Lower bounds from smaller clusters, for charges (−2, +3, +3, −2, −2) of masses (10, 5, 5, 1, 1) in a plane

Five point charges move in a continuous plane, with H = Σ pᵢ²/2mᵢ + Σᵢ<ⱼ qᵢqⱼ/rᵢⱼ and ħ = 1. Particles 1 to 5 have charges −2, +3, +3, −2, −2 and masses 10, 5, 5, 1, 1. E is the bottom of the spectrum, at zero total momentum, with identical particles symmetric in space. Labels such as 12 name groups of particles. Bound E by splitting H.

Bounds are rounded outwards (lower ones down, upper ones up). Gaps, and percentages of them, come from the printed numbers.

If H is split into pieces, E is at least the sum of their ground energies. An attraction −g/r with kinetic energy νk²/2, where the momentum k is conjugate to the separation, has the ground energy −2g²/ν. An isolated pair has ν = 1/mᵢ + 1/mⱼ:
attracting pairs | g | ν | energy alone
12, 13 | 6 | 0.3 | −240
24, 25, 34, 35 | 6 | 1.2 | −60

Drop the repulsions (14, 15, 23, 45) and divide each particle's kinetic energy equally among its attractions. Rounded down, the pairs get ν₁₂ = ν₁₃ = 0.1166; ν₂₄ = ν₂₅ = ν₃₄ = ν₃₅ = 17/30, so E ≥ −2[2 × 36/0.1166 + 4 × 36/(17/30)] ≥ −1743.3. Better, particle 1 gives 0.5 to 12 and 0.5 to 13; 2 gives all to 12; 3 gives all to 13; 4 gives 0.5 to 24 and 0.5 to 34; 5 gives 0.5 to 25 and 0.5 to 35. Then ν₁₂ = ν₁₃ = 0.25; ν₂₄ = ν₂₅ = ν₃₄ = ν₃₅ = 0.5, and E ≥ −2[2 × 36/0.25 + 4 × 36/0.5] = −1152.0.

At zero total momentum p₁ can be eliminated, and any combination Σcₙpₙ with cⱼ − cᵢ = 1 (and c₁ = 0) is conjugate to the separation of i and j. A semidefinite program picks
k₁₂ = p₂ + 0.204p₃ + 0.421p₄ + 0.421p₅, ν₁₂ = 0.271
k₁₃ = 0.204p₂ + p₃ + 0.421p₄ + 0.421p₅, ν₁₃ = 0.271
k₂₄ = −0.108p₂ + 0.04p₃ + 0.892p₄ + 0.002p₅, ν₂₄ = 0.628
k₂₅ = −0.108p₂ + 0.04p₃ + 0.002p₄ + 0.892p₅, ν₂₅ = 0.628
k₃₄ = 0.04p₂ − 0.108p₃ + 0.892p₄ + 0.002p₅, ν₃₄ = 0.628
k₃₅ = 0.04p₂ − 0.108p₃ + 0.002p₄ + 0.892p₅, ν₃₅ = 0.628
To three decimals, Σνk² is 0.299p₂² + 0.299p₃² + 1.095p₄² + 1.095p₅² + 0.199p₂·p₃ + 0.198p₂·p₄ + 0.198p₂·p₅ + 0.198p₃·p₄ + 0.198p₃·p₅ + 0.201p₄·p₅, and twice the kinetic energy is 0.3p₂² + 0.3p₃² + 1.1p₄² + 1.1p₅² + 0.2p₂·p₃ + 0.2p₂·p₄ + 0.2p₂·p₅ + 0.2p₃·p₄ + 0.2p₃·p₅ + 0.2p₄·p₅. Unrounded, the latter minus the former is positive semidefinite. So E ≥ −2[2 × 36/0.271 + 4 × 36/0.628] ≥ −990.0.

A triple can also keep part of a repulsion. Each takes a positive part of the kinetic form, which fixes its three ν (rounded here, with their shares of the isolated values; the rest of each is spent in triples that lack that pair). Its energy is at least inf (hφ)/φ for its Hamiltonian h and any φ > 0 (Barta). Here log φ is a polynomial of 255 terms in compactified distances, and Bernstein expansions verify the infimum. With optimized shares:
123: potential −4.2/r₁₂ − 4.2/r₁₃ + 5.31/r₂₃, with ν₁₂ = 0.1931 (64%), ν₁₃ = 0.1931 (64%), ν₂₃ = 0.1338 (33%). Its pair 12 alone would have −182.7, and the triple is above −185.22.
124 (and likewise 125, 134, 135): potential −0.9/r₁₂ − 2.16/r₂₄ + 2/r₁₄, with ν₁₂ = 0.04981 (17%), ν₂₄ = 0.26625 (22%), ν₁₄ = 0.10181 (9.3%). Its pair 24 alone would have −35.05, and the triple is above −35.77.
245 (and likewise 345): potential −1.62/r₂₄ − 1.62/r₂₅ + 2/r₄₅, with ν₂₄ = 0.1986 (17%), ν₂₅ = 0.1986 (17%), ν₄₅ = 0.1913 (9.6%). Its pair 24 alone would have −26.43, and the triple is above −26.89.
234 (and likewise 235): potential −2.22/r₂₄ − 2.22/r₃₄ + 1.845/r₂₃, with ν₂₄ = 0.4552 (38%), ν₃₄ = 0.4552 (38%), ν₂₃ < 0.0001. Its pair 24 alone would have −21.65, and the triple is above −34.46.
So E ≥ −185.22 − 4 × 35.77 − 2 × 26.89 − 2 × 34.46 ≥ −451.0.

From above, 300 correlated Gaussians give E ≤ −346.4, in ball arithmetic. Relative to that energy:
pieces | E ≥ | gap | seconds
pairs, equal shares | −1743.3 | 403% | –
pairs, tuned shares | −1152.0 | 233% | –
pairs, mixed momenta | −990.0 | 186% | 0.02
triples | −451.0 | 30% | 93
Thus −451.0 ≤ E ≤ −346.4, from the row for triples. Triples close 84% of the gap that pairs leave.

The rest is uncertified. The triples' own trial energies add up to −442.6, so up to about 8.0% of their gap comes from bounding them, and the rest from the splitting. With the repulsions dropped, the best triples would give about −952. In the Gaussian state the repulsion is 115 (14, 15), 154 (23) and 39.6 (45), or 48% of the pairs' gap of 643.6. Each triple's mean in that state exceeds its bound. The last column is the loss, relative to |E|, of the best splitting without that triple and its copies.
triple | mean | excess, over all copies | loss without it
123 | −178.10 | 7.12 | 40%
124 (×4) | −23.75 | 48.08 | 29%
245 (×2) | −16.13 | 21.52 | 7.3%
234 (×2) | −20.56 | 27.80 | 17%

The relaxations' optimal ⟨1/r⟩, beside the Gaussian state's:
pairs | coupling | pairs' optimum | triples' optimum | Gaussians
12, 13 | −6 | 88.6 | 49 | 50.2
14, 15 | +4 | dropped | 7.6 | 14.4
23 | +9 | dropped | 9.8 | 17.1
24, 25, 34, 35 | −6 | 38.2 | 19 | 16.7
45 | +4 | dropped | 4.4 | 9.90